Delsarte–Yudin bounds for 66 quaternionic lines on ℍP² with the Riesz repulsion 1/r^(3/2)

N = 66 lines in quaternionic 3-space act as classical particles. Unit vectors x and y have the distance r = √(1 − |⟨x,y⟩|²). The energy E sums 1/r^(3/2) over all 2145 pairs, and E₀ is its minimum.

Bounds are rounded outwards (lower ones down, upper ones up). Gaps come from the printed bounds.

With t = |⟨x,y⟩|², a pair has f(t) = 1/(1 − t)^(3/4). The zonal polynomials of ℍP² are P₁ = (3t − 1)/2, P₂ = (28t² − 21t + 3)/10, P₃ = (30t³ − 36t² + 12t − 1)/5, P₄ = (99t⁴ − 165t³ + 90t² − 18t + 1)/7, … By the addition theorem, each structure factor S_k = 1 + (1/33) Σ_pairs P_k(t) is a sum of squares. For h = Σ c_k P_k,
E = 2178 c₀ − 33 h(1) + Σ_pairs (f − h) + 33 Σ_(k≥1) c_k S_k,
so E₀ ≥ 2178 c₀ − 33 h(1) if h ≤ f and c₁, c₂, … ≥ 0.

Where should h touch f? The uniform moments are ⟨t^j⟩ = 1/3, 1/7, 1/14, 5/126, … If S₁ to S_m vanished, a particle's 65 partners would have Σ t^j = 66⟨t^j⟩ − 1 = 21, 59/7, 26/7, 34/21, … up to j = m. Rule m, the Gauss or Radau quadrature for these sums, puts w partners at each root t of a polynomial. As f's derivatives are nonnegative, its Hermite interpolant there is an h ≤ f. Each has c_k ≥ 0, and proves E₀ ≥ 33 Σ w f. The last column is the rule's own 1 + Σ w P_(m+1)(t), which no real configuration can make negative. All entries are calculated from the unrounded t and w.
m | polynomial | t (w) | f(t) | lower bound | S_(m+1)
1 | 65t − 21 | 0.323 (65) | 1.340 | 2874 | −4.6
2 | t(147t − 59) | 0 (12.68), 0.401 (52.32) | 1.000, 1.469 | 2955.3 | −2.0
3 | 476t² − 287t + 31 | 0.141 (28.12), 0.462 (36.88) | 1.121, 1.592 | 2977.20 | 1.0
At m = 4, the rule has a root outside (0, 1). Rule 3 has S₅ = 1.9, S₆ = 0.54, S₇ = 0.80, S₈ = 1.3, S₉ = 0.96, and nothing negative up to k = 16, so by duality those degrees add nothing.

For an explicit h of degree 3, round the nodes to 0.15, 0.15, 0.45, 0.45 (doubled where h is tangent). Calculated unrounded and shown to 5 decimals, f's divided differences are
order 0: 1.12963, 1.12963, 1.56577, 1.56577
order 1: 0.99673, 1.4538, 2.13514
order 2: 1.52357, 2.27112
order 3: 2.49183
h = 1.12963 + 0.99673(t − 0.15) + 1.52357(t − 0.15)² + 2.49183(t − 0.15)²(t − 0.45)
= 0.98917 + 0.93212t − 0.3453t² + 2.49183t³
= 1.42854 + 1.27938 P₁ + 0.94461 P₂ + 0.41531 P₃.
Here f − h = (t − 0.15)²(t − 0.45)² f⁽⁴⁾(ξ)/24 ≥ 0, h(1) = 4.0678 and E₀ ≥ 2977.1.

The best of 447 numerical descents has, numerically, 66 inequivalent sites, with t from 0.012 to 0.561. Its verified energy gives 2977.20 ≤ E₀ ≤ 2979.60. Random positions average 3105.9, so the correlation energy (the amount that the upper bound saves) is 126.3. Relative to the correlation energy, the gap is 84% at degree 1, 19% at 2 and 1.9% at 3.

Of the remaining gap of 2.40, Σ (f − h) supplies 86.7% (all shares are uncertified, and from unrounded values). Here the trial's pairs are assigned to the relaxed optimum's nearest shell in t:
r | partners, relaxed | partners, trial | share of gap
0.734 | 36.9 | 36.58 | 51.2%
0.927 | 28.1 | 28.42 | 35.5%
The S_k supply 13.3%. Forbidding P_k at degree 3 adds the last column to the relative gap. A 0 means zero within the solvers' tolerance.
k | c_k | relaxed S_k | trial S_k | share of gap | loss
1 | 1.28 | 0 | 1.1×10⁻⁵ | under 0.1% | 504%
2 | 0.959 | 0 | 0.00095 | 1.3% | 82%
3 | 0.424 | 0 | 0.021 | 12.0% | 17%

No slack term can exceed the gap, so a ground state has every r ≥ 0.3 (by interval bounds on the last f − h; the trial's least is 0.663) and S₁ ≤ 2.40/(33c₁) ≤ 0.057.